The C5–C6 π bond order in the anthraquinone radical anion from density matrices under an energy cap

The anthraquinone radical anion, C₁₄H₈O₂⁻, has the SMILES O=C1c2ccccc2C(=O)c2ccccc12 when neutral, whose order numbers its heavy atoms. It is held planar, with these (y, z) in Å and their images under y → −y and z → −z: O1 (−2.75, 0), C2 (−1.49, 0), C3 (−0.71, −1.24), C4 (−1.40, −2.48), C5 (−0.71, −3.68). Hydrogens lie on the outer bisectors, with C–H = 1.09 Å. Ĥ is the Coulomb Hamiltonian of 9 of its 17 valence π electrons (100 electrons in all are frozen) in 8 orbitals: π₅² π₆² π₇² π₈² π₉¹ of Hartree–Fock (ROHF) in 6-31G, and the lowest 3 of the 7 virtual π combinations closest to the STO-3G space. Its rounded integrals define a finite-basis problem, not the continuum one. Energies are in mEh, with totals counted from E(ROHF) = −684.320 Eh. The spin-averaged Fock levels are π₅ −214 (17% each on O1 and O10), π₆ −210, π₇ −205, π₈ −196, π₉ 69 (15% each on O1 and O10), π₁₀ 306, π₁₁ 336 and π₁₂ 367. Percentages are uncertified weights of orbitals on atoms and, below, of vectors in excitations i → a of the ROHF determinant (only the largest are listed).

ψ is the lowest of 588 ²B₁g states (in D₂h), and A is the C5–C6 π bond order, ½(u†v + v†u) summed over spin, for their atomic p_x orbitals u and v, averaged over its D₂h images. Operators are projected on these states. Atomic orbitals are the valence STO-3G functions, projected on all valence π orbitals, inactive ones included, and Löwdin-orthogonalized. Enclose ⟨A⟩ in ψ by semidefinite programs over the 316 elements of the spin-averaged one- and two-electron density matrices, given the electron number N, the spin S and an upper bound U on the energy. Only the mean of S² is imposed, which is weaker than working in the state of largest S_z. Bounds are rounded outwards. Widths are taken from the printed bounds; other table entries, intermediate steps and diagnostics use unrounded values.

The one-electron matrix of A has the rounded eigenvalues −0.163, −0.08, 0 (×4), 0.118, 0.15, and the frozen electrons add 0.445. Filling the unrounded ones from either end with 5 up spins and 4 down spins gives A₋ = −0.05 ≤ A ≤ A₊ = 0.99. Shell by shell, ROHF gives 0.4449 (frozen electrons) + 2×0.0707 (π₅) − 2×0.0524 (π₆) − 2×0.0522 (π₇) + 2×0.1061 (π₈) − 0.0280 (π₉) ≈ 0.561. Every state has ⟨O†O⟩ ≥ 0 for O ~ aa (D), a†a† (Q) and a†a (G), and ⟨O†O + OO†⟩ ≥ 0 for aaa (T1) and a†aa (T2). For O ~ a†a that keep its spin and spatial symmetry, the eigenstate ψ also obeys 4 Brillouin equations ⟨[Ĥ, O]⟩ = 0 (B) and, being the lowest, stability, ⟨[O†, [Ĥ, O]]⟩ ≥ 0 (St). So ⟨A⟩ lies between the extremes of A over all density matrices that pass these tests and have ⟨Ĥ⟩ ≤ U; no gap is needed. With U = −42.10, from full CI, verified dual solutions give these intervals, whose widths are in units of 0.00194, the distance from ROHF's 0.56128 to the uncertified true 0.56322:
conditions | largest block | seconds | energy ≥ | ⟨A⟩ | width
D and occupations ≤ 2 | 12 | 0.16 | −2223 | [−0.05, 0.99] | 540
DQ | 12 | 0.26 | −271 | [0.29, 0.78] | 250
DQG | 16 | 0.44 | −56 | [0.48, 0.64] | 82
DQG + B | 16 | 0.52 | −56 | [0.537, 0.588] | 26
DQG + T1 + T2 | 128 | 16 | −44.8 | [0.531, 0.596] | 34
DQG + T1 + T2 + B | 128 | 17 | −44.8 | [0.554, 0.572] | 9.3

B removes 68% of the DQG width. It cannot raise the energy bound, since the relaxed set is closed under orbital rotations. T1 and T2 take the distance from that bound to U from 13.9 to 2.7, for which a square-root law predicts a width of 0.16×√(2.7/13.9) ≈ 0.071; it is 0.065. Keeping occupations between 0 and 2, DQG + B gives [0.533, 0.600] without D, [0.516, 0.605] without Q and [0.31, 0.74] without G.

On states of this N and S, with the squares O†O sorted by O's spin, the DQG certificates read, with rounded multipliers, A − 0.48 ⪰ 0.00279(U − Ĥ) + squares, whose mean in ψ includes 33% from singlet G, 24% from singlet Q and 21% from triplet Q; and 0.64 − A ⪰ 0.00254(U − Ĥ) + squares, whose mean in ψ includes 31% from singlet G, 24% from triplet Q and 20% from singlet Q. DQG's extreme one-electron density matrices (uncertified) differ most in:
element | of A | at the minimum | in ψ | at the maximum
π₆–π₁₁ | 0.076 | −0.156 | 0.012 | 0.180
π₈–π₁₂ | 0.069 | −0.137 | 0.008 | 0.168
π₅–π₁₀ | 0.058 | −0.124 | 0.007 | 0.146
π₇–π₉ | 0.038 | −0.085 | −0.007 | 0.094
The minimum has |⟨[Ĥ, O]⟩| = 110 for the rotation of π₆ into π₁₁, and a violated doublet T2 condition, led by a†(π₈) a(π₉) a(π₅). The maximum has |⟨[Ĥ, O]⟩| = 110 for the rotation of π₆ into π₁₁, and a violated doublet T2 condition, led by a†(π₁₀) a(π₁₂) a(π₆).

Looser caps give these intervals, beside the extremes over genuine states under the same cap:
cap U | all ²B₁g states (uncertified) | DQG | DQG + B | DQG + B + St
none | – | [−0.05, 0.99] | [−0.01, 0.97] | [0.01, 0.96]
0 (ROHF) | [0.43, 0.68] | [0.41, 0.71] | [0.49, 0.63] | [0.49, 0.63]
−40.4 (CISD) | [0.537, 0.589] | [0.48, 0.64] | [0.535, 0.590] | [0.535, 0.590]
−42.10 (full CI) | [0.5611, 0.5653] | [0.48, 0.64] | [0.537, 0.588] | [0.537, 0.588]

Under the ROHF cap, DQG + B gives a narrower interval than perfect knowledge of which density matrices belong to states would. Every interval contains the ROHF value, 0.5613, so the direction of the correlation shift is not decided.